Barta and Temple with polynomials for a quartic potential in a box

(a) A particle in the interval |x| < 1, with ψ = 0 on the boundary, has H = −d²/dx² + V with V = 12x⁴ (ħ²/2m = 1). E₀ is its lowest energy among odd states. Enclose E₀.
(b) As in (a), with V = 20x⁴.

Bounds are rounded outwards (lower ones down, upper ones up), the second level without V is rounded down, and energy variances are rounded up. Gaps and percentages come from the rounded numbers as printed.

(a) Writing ψ = xf(|x|) makes f a radial function in 3 dimensions, with ∇²f = f″ + 2f′/x and weight x². Below, x stands for |x|.

If f > 0 inside, Barta's inequality gives E₀ ≥ inf U, where U = Hf/f.

For f = (1 − x²)(1 − 3x²/7) = 1 − 10x²/7 + 3x⁴/7, Hf = 60/7 − 60x²/7 + 12x⁴ − 120x⁶/7 + 36x⁸/7, and
  (7 − 3x²)(U − 60/7) = 180x²/7 + 84x⁴ − 36x⁶ = x⁴(84 − 36x²) + 180x²/7 ≥ 0
so E₀ ≥ 60/7 > 8.571.

Without V the second level of this sector is 4π² > 39. As
  V = 12x⁴ ≥ 0
H's second level is E₁ ≥ 39 = ρ. If E₁ ≥ ρ, then (H − E₀)(H − ρ) ≥ 0, so a state of mean energy η < ρ and variance σ² gives Temple's bounds η − σ²/(ρ − η) ≤ E₀ ≤ η.

For f = 1 − 3x²/2 + x⁴/2, (H − 11)f = −2 + 13x²/2 + 13x⁴/2 − 18x⁶ + 6x⁸. Averaging over the normalized measure, ⟨xⁿ⟩ = 3/(n + 3). Then
  ‖f‖² = ⟨1 − 3x² + 13x⁴/4 − 3x⁶/2 + x⁸/4⟩ = 1 − 9/5 + 39/28 − 1/2 + 3/44 = 62/385
  (f, (H − 11)f) = ⟨−2 + 19x²/2 − 17x⁴/4 − 49x⁶/2 + 145x⁸/4 − 18x¹⁰ + 3x¹²⟩ = −2 + 57/10 − 51/28 − 49/6 + 435/44 − 54/13 + 3/5 = 667/15015
  ‖(H − 11)f‖² = ⟨4 − 26x² + 65x⁴/4 + 313x⁶/2 − 863x⁸/4 − 156x¹⁰ + 402x¹² − 216x¹⁴ + 36x¹⁶⟩ = 4 − 78/5 + 195/28 + 313/6 − 2589/44 − 36 + 402/5 − 648/17 + 108/19 = 244957/373065
so η = 11 + (667/15015)/(62/385) = 27265/2418 and σ² = (244957/373065)/(62/385) − (667/2418)² < 4.01. Thus E₀ ≥ 27265/2418 − 4.01/(39 − 27265/2418) > 11.131.

So 11.131 ≤ E₀ ≤ 11.276, a gap of 1.5% of the kinetic energy (9.94). Numerically (uncertified) E₀ ≈ 11.1678. On the same scale the lower bounds 8.571 and 11.131 miss it by 26% and 0.37%, and the upper by 1.1%.

(b) For f = (1 − x²)(1 − 3x²/7) = 1 − 10x²/7 + 3x⁴/7, Hf = 60/7 − 60x²/7 + 20x⁴ − 200x⁶/7 + 60x⁸/7, and
  (7 − 3x²)(U − 60/7) = 180x²/7 + 140x⁴ − 60x⁶ = x⁴(140 − 60x²) + 180x²/7 ≥ 0
so E₀ ≥ 60/7 > 8.571.

For f = (1 − x²)(1 − 26x²/25 + 2x⁴/5) = 1 − 51x²/25 + 36x⁴/25 − 2x⁶/5, Hf = 306/25 − 144x²/5 + 184x⁴/5 − 204x⁶/5 + 144x⁸/5 − 8x¹⁰, and
  (1 − x)(1 + x)(25 − 26x² + 10x⁴)(U − 237/20) = 39/4 − 2313x²/20 + 2467x⁴/5 − 1803x⁶/2 + 720x⁸ − 200x¹⁰ = (x² − 3/4)²[(x² − 1/5)²(212 − 200x²) + 128(x² − 331/1280)² + 21781/79360] + (6627/4960)(x² − 17/188)² ≥ 0
so E₀ ≥ 237/20 = 11.85.

As
  V = 20x⁴ ≥ 0
H's second level is E₁ ≥ 39 = ρ.

For f = 1 − 5x²/3 + 2x⁴/3, (H − 12)f = −2 + 20x²/3 + 12x⁴ − 100x⁶/3 + 40x⁸/3. Averaging over the normalized measure, ⟨xⁿ⟩ = 3/(n + 3). Then
  ‖f‖² = ⟨1 − 10x²/3 + 37x⁴/9 − 20x⁶/9 + 4x⁸/9⟩ = 1 − 2 + 37/21 − 20/27 + 4/33 = 296/2079
  (f, (H − 12)f) = ⟨−2 + 10x² − 4x⁴/9 − 440x⁶/9 + 692x⁸/9 − 400x¹⁰/9 + 80x¹²/9⟩ = −2 + 6 − 4/21 − 440/27 + 692/33 − 400/39 + 16/9 = 116/27027
  ‖(H − 12)f‖² = ⟨4 − 80x²/3 − 32x⁴/9 + 880x⁶/3 − 3184x⁸/9 − 5600x¹⁰/9 + 12880x¹²/9 − 8000x¹⁴/9 + 1600x¹⁶/9⟩ = 4 − 16 − 32/21 + 880/9 − 3184/33 − 5600/39 + 2576/9 − 8000/51 + 1600/57 = 520236/323323
so η = 12 + (116/27027)/(296/2079) = 11573/962 and σ² = (520236/323323)/(296/2079) − (29/962)² < 11.4. Thus E₀ ≥ 11573/962 − 11.4/(39 − 11573/962) > 11.607.

So 11.850 ≤ E₀ ≤ 12.031, a gap of 1.8% of the kinetic energy (10.0). Numerically (uncertified) E₀ ≈ 11.9610. On the same scale the lower bounds 8.571, 11.850 and 11.607 miss it by 34%, 1.1% and 3.5%, and the upper by 0.70%.